Rydberg blockade on a 12-site patch of the triangular lattice, at detuning Δ = −1

12 atoms sit on a triangular grid of spacing 1 (dots are empty):
 .   1   .   .   .
   .   2   3   .
 4   5   6   7   8
   9  10  11  12
A radius of 1.3 blockades 21 pairs: 1–2, 2–3, 2–5, 2–6, 3–6, 3–7, 4–5, 4–9, 5–6, 5–9, 5–10, 6–7, 6–10, 6–11, 7–8, 7–11, 7–12, 8–12, 9–10, 10–11, 11–12. No such pair may be doubly excited. In units of half the Rabi frequency, H = −Σ σˣᵢ − Δk on the allowed configurations, where k counts excited atoms and Δ = −1. Bound the lowest energy E₀.

Bounds, including those on Hψ/ψ, ⟨k⟩ and the cliques' levels, are rounded outwards (lower ones down, upper ones up). Widths come from the printed bounds.

Keeping the blockade only inside the cliques {1,2}, {3}, {4,5,9}, {6,10,11}, {7,8,12} enlarges the space, which can only lower the energy. Each clique is then a superatom whose drive grows as √size, with lowest level −(−1 + √(1 + 4×3))/2 > −1.303, −(−1 + √(1 + 4×2))/2 = −1 and −(−1 + √(1 + 4×1))/2 > −0.619, so E₀ ≥ −3×1.303 − 1 − 0.619 = −5.528.

Off-diagonal elements are ≤ 0, so E₀ ≥ min Hψ/ψ for any ψ > 0 (Barta). The N(k) configurations with k excitations leave at most F(k) atoms free to be excited. Take ψ = 0.48ᵏ. Then Hψ/ψ (last column) is lowest for an excited set that leaves the most free:
k | N | such a set | its free atoms | F | −k/0.48 + k − 0.48F ≥
0 | 1 | {} | {1…12} | 12 | −5.76
1 | 12 | {1} | {3…12} | 10 | −5.89
2 | 45 | {1,3} | {4,5,8…12} | 7 | −5.53
3 | 64 | {1,3,8} | {4,5,9,10,11} | 5 | −5.65
4 | 33 | {1,3,8,11} | {4,5,9} | 3 | −5.78
5 | 5 | {1,3,4,8,10} | {} | 0 | −5.42
So this ψ gives E₀ ≥ −5.89. From above, ψ = 0.4ᵏ weights the rows by N×0.16ᵏ ≈ 1, 1.92, 1.15, 0.262, 0.0216, 0.000524. The unrounded weights give ⟨k⟩ ≥ 1.170, so E₀ ≤ −(−1 + 2/0.4)⟨k⟩ ≤ −4.68.

Now let ψ be any function of k. Barta gives E₀ ≥ −5.7 if every ratio r(k) = ψ(k+1)/ψ(k) has F(k)r(k) ≤ 5.7 + k − k/r(k−1). Rounding each down:
  r(0) = 5.7/12 → 0.475
  r(1) = (5.7 + 1 − 1/0.475)/10 → 0.4594
  r(2) = (5.7 + 2 − 2/0.4594)/7 → 0.478
  r(3) = (5.7 + 3 − 3/0.478)/5 → 0.4847
  r(4) = (5.7 + 4 − 4/0.4847)/3 → 0.4824
and finally 5.7 + 5 − 5/0.4824 ≈ 0.34 ≥ 0. This is a tridiagonal eigenproblem with squared off-diagonals (k+1)F(k) = 12, 20, 21, 20, 15. Rayleigh's upper bound replaces F(k) by its mean (k+1)N(k+1)/N(k), giving 12, 2²×45/12 ≈ 15.0, 3²×64/45 ≈ 12.8, 4²×33/64 ≈ 8.25, 5²×5/33 ≈ 3.79.

Or each excited atom brings its own factor:
atoms | neighbours | factor | true occupation ≈
1 | 1: {2} | 0.62 | 0.22
4 | 4: {5,9} | 0.46 | 0.16
8 | 8: {7,12} | 0.46 | 0.16
3 | 3: {2,6,7} | 0.51 | 0.15
9 | 9: {4,5,10} | 0.41 | 0.10
12 | 12: {7,8,11} | 0.41 | 0.10
2 | 2: {1,3,5,6} | 0.4 | 0.07
10 | 10: {5,6,9,11} | 0.46 | 0.10
11 | 11: {6,7,10,12} | 0.46 | 0.10
5 | 5: {2,4,6,9,10} | 0.41 | 0.06
7 | 7: {3,6,8,11,12} | 0.4 | 0.05
6 | 6: {2,3,5,7,10,11} | 0.35 | 0.05
Of the 160 configurations, none is worse than the first of these three:
  {3,8,9,11} excited, {1} free: 4 − 1/0.51 − 2/0.46 − 1/0.41 − 0.62 ≥ −5.368
  {3,5,8,11} excited, {1} free: 4 − 1/0.51 − 1/0.41 − 2/0.46 − 0.62 ≥ −5.368
  {3,4,10,12} excited, {1} free: 4 − 1/0.51 − 2/0.46 − 1/0.41 − 0.62 ≥ −5.368
So E₀ ≥ −5.368, against −5.89 with one factor.

Barta's and Rayleigh's bounds, each optimized separately, with parameters counted after symmetry and widths relative to the 4.7791 that driving provably gains:
  ψ(k), from the two tridiagonal eigenvalues (5 parameters): [−5.6972, −4.6932], 21%
  a factor per excited atom (12 parameters): [−5.3514, −4.7720], 12%
  × a function of k (16 parameters): [−5.0215, −4.7740], 5.2%
  × a factor per free atom (25 parameters): [−4.8107, −4.7789], 0.67%
  × pair factors at distance 2 in the blockade graph (44 parameters): [−4.7950, −4.7790], 0.33%
  eigenvector (all 160 configurations): [−4.7792, −4.7791]

Elsewhere ψ(k) gives [−2.68, −2.45] at Δ = −4, [−7.85, −6.20] at Δ = 0, [−14.55, −11.98] at Δ = 2 and [−100.75, −100.18] at Δ = 20. For large Δ the ends approach −5Δ − 15/Δ and −5Δ − 3.79/Δ.